Closing an energy window from both sides: 5 electrons in 6 orbitals of the radical B[CH2] with its B–C bond stretched to 1.95 Å

The radical CH₄B (SMILES B[CH2]), with its B–C bond stretched from 1.49 to 1.95 Å. Bond lengths in Å: C–H5 1.08. We keep 5 electrons in 6 atom-centred combinations of ROHF/cc-pVDZ orbitals of the doublet, and freeze the other 10. They are 1 = sp(C→H5), 2 = s(H5), 3 = sp(B→C), 4 = sp(C→B), 5 = p(C), 6 = p(B).

H = Σ h_pq E_pq + ½ Σ (pq|rs)(E_pq E_rs − δ_qr E_ps), where E_pq = a_p†a_q + b_p†b_q, and a and b annihilate up and down electrons. Our bounds are for this finite model, defined by these rounded integrals, with h_pq = h_qp, (pq|rs) = (qp|rs) = (rs|pq) and all others zero. Repulsion integrals under 3 were replaced by their mean field. All energies are in millihartree.
h11 = −2396, h22 = −1810, h33 = −1533, h44 = −2343, h55 = −2092, h66 = −1239, h12 = −413, h13 = −44, h14 = −130, h16 = 21, h23 = −43, h24 = −44, h25 = −2, h26 = −5, h34 = −247, h36 = 10, h46 = 2, h56 = −40
(11|11) = 811, (11|22) = 504, (11|33) = 299, (11|44) = 600, (11|55) = 572, (11|66) = 233, (22|22) = 801, (22|33) = 217, (22|44) = 354, (22|55) = 368, (22|66) = 182, (33|33) = 592, (33|44) = 397, (33|55) = 301, (33|66) = 464, (44|44) = 748, (44|55) = 545, (44|66) = 292, (55|55) = 543, (55|66) = 241, (66|66) = 482
(12|12) = 15, (13|13) = 4, (14|14) = 53, (15|15) = 61, (24|24) = 9, (25|25) = 6, (34|34) = 11, (35|35) = 4, (36|36) = 48, (45|45) = 58, (56|56) = 3
(11|12) = 6, (11|13) = 22, (11|14) = 19, (11|16) = 6, (11|23) = −3, (11|24) = 5, (11|34) = −15, (11|36) = −3, (11|56) = −11, (22|12) = 26, (22|13) = 15, (22|14) = 13, (22|23) = −6, (22|24) = −33, (22|34) = −4, (22|36) = −5, (33|12) = −6, (33|13) = −14, (33|14) = 7, (33|23) = −5, (33|24) = 16, (33|34) = 10, (33|56) = −3, (44|12) = −22, (44|13) = 4, (44|14) = 14, (44|24) = 31, (44|34) = 3, (44|56) = −4, (55|12) = −8, (55|13) = 12, (55|14) = 6, (55|24) = 14, (55|34) = −4, (55|56) = −6, (66|12) = −3, (66|13) = −11, (66|14) = 6, (66|23) = −4, (66|24) = 11, (66|34) = −3, (66|56) = −9
(12|14) = 5, (12|24) = −5, (13|14) = −4, (14|24) = −6, (14|36) = −5, (15|16) = −4, (15|25) = 5, (15|35) = 5, (15|36) = 4, (15|45) = 28, (25|45) = 4, (34|56) = 4, (35|36) = 5, (35|45) = 5, (36|45) = 12

We want a narrow window on the energy E of the lowest doublet. Is the lower bound or the trial state more at fault? The variational 2-RDM (two-electron reduced density matrix) lower bound, or bootstrap, is a semidefinite program. Its unknowns are the one- and two-body moments (expectation values), and it minimizes ⟨H⟩ under conditions that the true state meets. The moments that it finds, the minimizer, need not be those of any state. They can be taken real, and averaged over spin rotations. For an open shell, averaging over rotations makes the program smaller but the bound weaker. We start with the sum rules ⟨N⟩ = 5, ⟨E_pq N⟩ = 5⟨E_pq⟩ and ⟨S²⟩ = ¾, and with ⟨O†O⟩ ≥ 0 for every O that removes two electrons (the P condition), adds two (Q) or moves one (G). At each step we try further conditions, going on to larger ones, up to a limit, if none gains much. We shortlist them by their results, and from that list keep the cheapest that gains at least half as much as the best. We then try some larger trial states, and take the smallest that would gain more than that condition did. As if full CI were out of reach, we allow at most 178 coefficients.

For orbital 1, say, α1 = a1†a1, β1 = b1†b1, α1′ = 1 − α1, n1 = E11, q1 = n1 − 1, S1 is its spin, and s1 and d1 project on single and double occupation. A configuration lists the number of electrons in each orbital. The upper bound comes from a cheap configuration-interaction (CI) trial state, here CI with a fixed number of electrons in each group of orbitals (2 in {1,2}, 2 in {3,4}, 1 in {5,6}), at −7265.079. Its main configurations, with their weights rounded down, are 111110 32.2%, 201110 14.7%, 110210 14.3%, 021110 8.6%, 112010 6.4%, 200210 5.6%. We pair the orbitals whose charges are most anticorrelated in the minimizer, and later add configurations in order of their gains in perturbation theory. Numbers are computed in floating point unless they are called proved. Proved bounds are rounded outwards. Unproved energies and gains can be off by 1 in their last digit, as we round them so that they add up. Working uses the printed numbers, an expectation value given without working uses the unrounded moments, and a 0 may be a small number rounded.

Step 1. P, Q and G give −7275.800, which leaves a gap of 10.721. We show a few of the moments, rounded, in units of 10⁻⁴. We mostly pick ones that differ a lot from the trial state's, or that a test below depends on.
moment | meaning | trial state | minimizer
s4 | sp(C→B) singly occupied | 5951 | 6026
q3n6 | excess electrons in sp(B→C) times electrons in p(B) | −377 | −500
S2·S5 | spin correlation of s(H5) and p(C) | −285 | −389
S4·S5 | spin correlation of sp(C→B) and p(C) | 391 | 502
E41 | an electron from sp(C→H5) to sp(C→B) | 0 | 256
E61 | an electron from sp(C→H5) to p(B) | 0 | −441
E52E35 | electrons from s(H5) to p(C) and from p(C) to sp(B→C) | 0 | 738
Against the trial state, the minimizer changes the terms of H that move no electrons by −6.55. Among the others, it saves most on moving an electron from sp(C→H5) to sp(C→B) (−7.72).

Erdahl's T1 condition is ⟨O†O + OO†⟩ ≥ 0 for any sum O of products of three annihilators. The three-body terms cancel. T2 is like T1, but for products of a creator followed by two annihilators. The negative eigenvalues of the whole T1 matrix, over spin orbitals, add up to −1272 in those units, with most weight on products of the orbitals 345 (13%), 125 (13%), 123 (6%) and 455 (5%). Those of T2 add up to −5636, led by 5†34 (4%), 4†45 (3%), 5†12 (3%) and 3†35 (3%).

To find the numbered tests, we scan thousands of simple inequalities at the minimizer, and pick a few that it breaks, favouring short ones with a large estimated gain.

(1) X = q3 + q4 + n6, the electrons in sp(B→C), sp(C→B) and p(B) less 2, takes integer values, so X² ≥ X.
⟨X⟩ = ⟨q3 + q4 + n6⟩ = −1689 + 1654 + 1000 = 965
⟨X²⟩ = ⟨2 + n6 − s3 − s4 + 2 d6 + 2 q3q4 + 2 q3n6 + 2 q4n6⟩ = 20000 + 1000 − 6011 − 6026 + 2(7) + 2(−3957) + 2(−500) + 2(440) = 943
⟨½X(X − 1)⟩ = ½(943) − ½(965) = −11, which is impossible. The trial state gives 0.

(2) This tests the spins and occupations of sp(B→C), sp(C→B) and p(C) with the T2 operators u = a5†a3a4, v = b5†a3b4 and w = b5†b2a4, writing (u,v) for ⟨u†v + vu†⟩.
(u,u) = ⟨α3α4α5′ + α3′α4′α5⟩ = ⟨α5 + α3α4 − α3α5 − α4α5⟩ = 4533 + 4 − 1801 − 2734 = 2
(v,v) = ⟨α3β4β5′ + α3′β4′β5⟩ = ⟨β5 + α3β4 − α3β5 − β4β5⟩ = 4533 + 3001 − 2124 − 2734 = 2676
(w,w) = ⟨β2α4β5′ + β2′α4′β5⟩ = ⟨β5 + β2α4 − β2β5 − α4β5⟩ = 4533 + 2687 − 1902 − 2399 = 2919
(u,v) = ⟨a4†b5†b4a5⟩ = −335
(u,w) = ⟨a3†b5†b2a5⟩ = 211
(v,w) = ⟨−a3†b4†b2a4⟩ = −13
For O = 18u + 2v − w, (O,O) = 324(2) + 4(2676) + 2919 + 72(−335) − 36(211) − 4(−13) = −17393, which is impossible. The trial state gives 3959. Mixing in 17393/21352 ≈ 81% of the trial state would repair it, so alone it can close at most that much of the gap.

T2′ extends T2 by letting each of its two squares add its own single annihilators, on any of the same orbitals, to O. Braces limit O to some orbitals. Three sets in braces give the orbitals for each of O's three factors. Doublet or quartet limits O to that spin. We can ask that a few orbitals have a positive reduced density matrix, with only the electron numbers and spins that the other orbitals can complete. Its higher moments are new unknowns, shared with any other condition on those orbitals.
A condition's cost is its number of Lagrange multipliers: one for an equation or inequality, and r(r + 1)/2 for each spin block with r rows, which makes 2034 for P, Q and G. Its least eigenvalue is that of its matrix at the current minimizer, in the moments' units, with a row for each distinct product of operators. Its gain is the rise in the bound when we add it and solve again. A density matrix has a row for each allowed state. Higher moments are chosen to make the least eigenvalue as large as possible, even where kept conditions share them.
To search for good orbitals for a type of condition, we estimate the gains of many choices, solve with up to three of the most promising, and list the best. Other candidates may just take the orbitals of a numbered test. In all we solve with 16 conditions, and list 8.
condition | cost | least eigenvalue | gain
(1) alone | 1 | – | 0.037
(2) alone | 1 | – | 0.905
T2 on {5}†{4}{2,3} | 13 | −75 | 0.959
T2 on {5}†{1,3}{3,4} | 34 | −79 | 1.112
T2′ on {1,2} | 81 | 2.2 | 0.000
density matrix of {3,4,6} | 104 | −0.74 | 0.129
density matrix of {3,4,5} | 104 | −7.1 | 1.117
doublet T1 on {5}{1,2,3}{1,2,4,5} | 153 | −77 | 1.462
We keep (2) alone, and the gap falls to 9.816.

We can also lower the upper bound. The trial state has 34 coefficients, one for each spin-adapted configuration, and we try some with more.
trial state | coefficients | fall in energy
the same CI with 011210, 211010 and 101111 added | 43 | 0.828
the same CI with 011210, 211010, 101111, 220010, 210110, 101210, 011111 and 002210 added | 54 | 1.681
CI with at most one singly occupied orbital | 60 | −968.793
We move to the same CI with 011210, 211010, 101111, 220010, 210110, 101210, 011111 and 002210 added, at −7266.760, and the gap falls to 8.135.

Step 2.
moment | meaning | trial state | minimizer
n6 | electrons in p(B) | 820 | 1043
S1·S2 | spin correlation of sp(C→H5) and s(H5) | −4310 | −4387
S1·S5 | spin correlation of sp(C→H5) and p(C) | 259 | 347
E41 | an electron from sp(C→H5) to sp(C→B) | 226 | 297
E12E61 | electrons from s(H5) to sp(C→H5) and from sp(C→H5) to p(B) | −67 | −273

The negative eigenvalues of T1 add up to −1184, led by 125 (14%), 345 (8%), 123 (6%) and 124 (5%). Those of T2 add up to −5302, led by 5†12 (4%), 4†12 (3%), 5†34 (3%) and 3†12 (3%).

(3) This tests the amplitude for moving an electron from s(H5) to p(B) with the T2 operators u = b1†a1a2, v = b1†a1a6 and w = b5†a2a5.
(u,u) = ⟨α1β1′α2 + α1′β1α2′⟩ = ⟨β1 − α1β1 + α1α2 − β1α2⟩ = 5536 − 2606 + 4 − 2928 = 6
(v,v) = ⟨α1β1′α6 + α1′β1α6′⟩ = ⟨β1 − α1β1 + α1α6 − β1α6⟩ = 5536 − 2606 + 302 − 301 = 2931
(w,w) = ⟨α2α5β5′ + α2′α5′β5⟩ = ⟨β5 + α2α5 − α2β5 − α5β5⟩ = 4524 + 1910 − 2152 − 9 = 4273
(u,v) = ⟨a6†a2α1 − a6†a2β1⟩ = 18 − (−101) = 119
(u,w) = ⟨a1†b5†b1a5⟩ = −231
(v,w) = 0
For O = 20u − v + w, (O,O) = 400(6) + 2931 + 4273 − 40(119) + 40(−231) − 2(0) = −4396, which is impossible. The trial state gives 5257. So alone it can close at most 4396/9653 ≈ 46% of the gap.

We solve with 10 conditions, and list 5.
condition | cost | least eigenvalue | gain
(3) alone | 1 | – | 0.263
T2′ on {1,2} | 81 | 3.7 | 0.000
density matrix of {1,2,4} | 104 | −2.3 | 0.727
doublet T1 on {5}{1,2,3}{1,2,4,5} | 153 | −51 | 0.682
T2 on {1,2,3}†{2,5}{1,2,5} | 345 | −37 | 0.968
We keep the density matrix of {1,2,4}, and the gap falls to 7.408.

trial state | coefficients | fall in energy
the same CI with 100211, 010211 and 012110 added | 60 | 0.544
the same CI with 100211, 010211, 012110, 120110, 110012, 001121, 000221 and 102011 added | 69 | 0.906
We move to the same CI with 100211, 010211, 012110, 120110, 110012, 001121, 000221 and 102011 added, at −7267.666, and the gap falls to 6.502.

Step 3.
moment | meaning | trial state | minimizer
n6 | electrons in p(B) | 835 | 1046
s5 | p(C) singly occupied | 9179 | 9023
S1·S5 | spin correlation of sp(C→H5) and p(C) | 256 | 324
E41 | an electron from sp(C→H5) to sp(C→B) | 238 | 294
E52E35 | electrons from s(H5) to p(C) and from p(C) to sp(B→C) | 220 | 711
Against the trial state, the minimizer changes the terms of H that move no electrons by −3.11. Among the others, it saves most on moving an electron from sp(C→H5) to sp(C→B) (−3.18), then an electron from p(C) to p(B) (−2.32).

The negative eigenvalues of T1 add up to −1015, led by 125 (13%), 345 (9%), 123 (7%) and 124 (6%). Those of T2 add up to −4395, led by 5†12 (4%), 4†12 (3%), 5†34 (3%) and 1†15 (3%).

(4) This tests the amplitude for moving an electron from s(H5) to sp(B→C) with the T2 operators u = a5†a1a2, v = b5†a1b3 and w = b5†b1a2.
(u,u) = ⟨α1α2α5′ + α1′α2′α5⟩ = ⟨α5 + α1α2 − α1α5 − α2α5⟩ = 4523 + 8 − 2587 − 1925 = 19
(v,v) = ⟨α1β3β5′ + α1′β3′β5⟩ = ⟨β5 + α1β3 − α1β5 − β3β5⟩ = 4523 + 2380 − 2371 − 1790 = 2742
(w,w) = ⟨β1α2β5′ + β1′α2′β5⟩ = ⟨β5 + β1α2 − β1β5 − α2β5⟩ = 4523 + 2918 − 2587 − 2144 = 2710
(u,v) = ⟨a5†b3†b5a2⟩ = 198
(u,w) = ⟨a1†b5†b1a5⟩ = −216
(v,w) = ⟨−a1†b3†b1a2⟩ = 28
For O = 14u − v + w, (O,O) = 196(19) + 2742 + 2710 − 28(198) + 28(−216) − 2(28) = −2472, which is impossible. The trial state gives 3741.

We solve with 10 conditions, and list 5.
condition | cost | least eigenvalue | gain
T2 on {5}†{1}{2,3} | 13 | −27 | 0.136
T2′ on {1,2} | 81 | 5.3 | 0.000
T1 on {1,2,4,5} | 220 | −45 | 0.724
T2 on {1,2,3}†{2,5}{1,2,5} | 345 | −36 | 0.570
doublet T1 on {2,3,4}{1,2,4,5}{1,3,4,5} | 741 | −53 | 1.769
We keep doublet T1 on {2,3,4}{1,2,4,5}{1,3,4,5}, and the gap falls to 4.733.

trial state | coefficients | fall in energy
the same CI with 200012, 012011 and 121010 added | 74 | 0.221
the same CI with 200012, 012011, 121010, 102110, 210101, 020012, 220001 and 010121 added | 82 | 0.398
The condition gained more, so the trial state stays.

Step 4.
moment | meaning | trial state | minimizer
n6 | electrons in p(B) | 835 | 1026
q1q5 | excess electrons in sp(C→H5) times excess electrons in p(C) | −143 | −203
S2·S5 | spin correlation of s(H5) and p(C) | −276 | −359
E41 | an electron from sp(C→H5) to sp(C→B) | 238 | 289
E65 | an electron from p(C) to p(B) | 2631 | 2795

The negative eigenvalues of T1 add up to −582, led by 125 (14%), 126 (8%), 345 (6%) and 346 (6%). Those of T2 add up to −2983, led by 5†12 (3%), 5†34 (3%), 1†15 (3%) and 2†25 (3%).

(5) X = α1 + α2 + α5 − 1 takes integer values, so X(X − 1) ≥ 0.
⟨½X(X − 1)⟩ = ⟨1 − α1 − α2 − α5 + α1α2 + α1α5 + α2α5⟩ = 10000 − 5541 − 4441 − 4537 + 8 + 2592 + 1913 = −6, which is impossible. The trial state gives 7.5. So alone it can close at most 6/13.5 ≈ 44% of the gap.

We solve with 13 conditions, and list 7.
condition | cost | least eigenvalue | gain
(5) alone | 1 | – | 0.028
(5) for every choice of orbitals | 20 | – | 0.028
T2′ on {1,2} | 81 | 6.2 | 0.000
T1 on {1,2,4,5} | 220 | −8.5 | 0.067
T2 on {1,2,6}†{1,2}{1,5} | 276 | −20 | 0.257
density matrix of {1,3,4,5} | 846 | −0.68 | 1.117
doublet T1 on {1,4,5}{2,3,6}{2,3,5,6} | 903 | −26 | 0.852
The last addition has cut the gain of T1 on {1,2,4,5} from 0.724 to 0.067. We keep the density matrix of {1,3,4,5}, and the gap falls to 3.616.

trial state | coefficients | fall in energy
the same CI with 200012, 012011 and 121010 added | 74 | 0.221
the same CI with 200012, 012011, 121010, 102110, 210101, 020012, 220001 and 010121 added | 82 | 0.398
The condition gained more, so the trial state stays.

We stop here, at our limit of four steps.

These four additions cost 1692. Leaving out each addition in turn would lose 0.000, 0.158, 1.121 and 1.117. So (2) could now be dropped. For comparison, with the last trial state, P, Q and G would leave 2.649 with all of T1 at a cost of 2695, or 0.934 with all of T2′ at a cost of 30201.

For the member of the multiplet with Sz = S, which S₊ annihilates, instead of the average over rotations, P, Q and G alone would cost 5772 and leave an energy gap of 3.422.

For the conditions that we kept, the Lagrange multipliers write H as a constant plus terms with nonnegative expectation values (a sum-of-squares certificate, too long to print). Rounding them and the trial state, checking in exact arithmetic and rounding the result outwards proves −7271.283 ≤ E ≤ −7267.665.
Evaluating the certificate in the trial state shows where the remaining gap is, rounded so as to add up: 0.469 in P, 0.192 in Q, 1.652 in G, 0.257 in the density matrix of {1,2,4}, 0.666 in doublet T1 on {2,3,4}{1,2,4,5}{1,3,4,5} and 0.380 in the density matrix of {1,3,4,5}. The other condition has under 0.001. Full CI, which is affordable here, gives −7268.409, so 0.743 of the gap is the trial state's own error.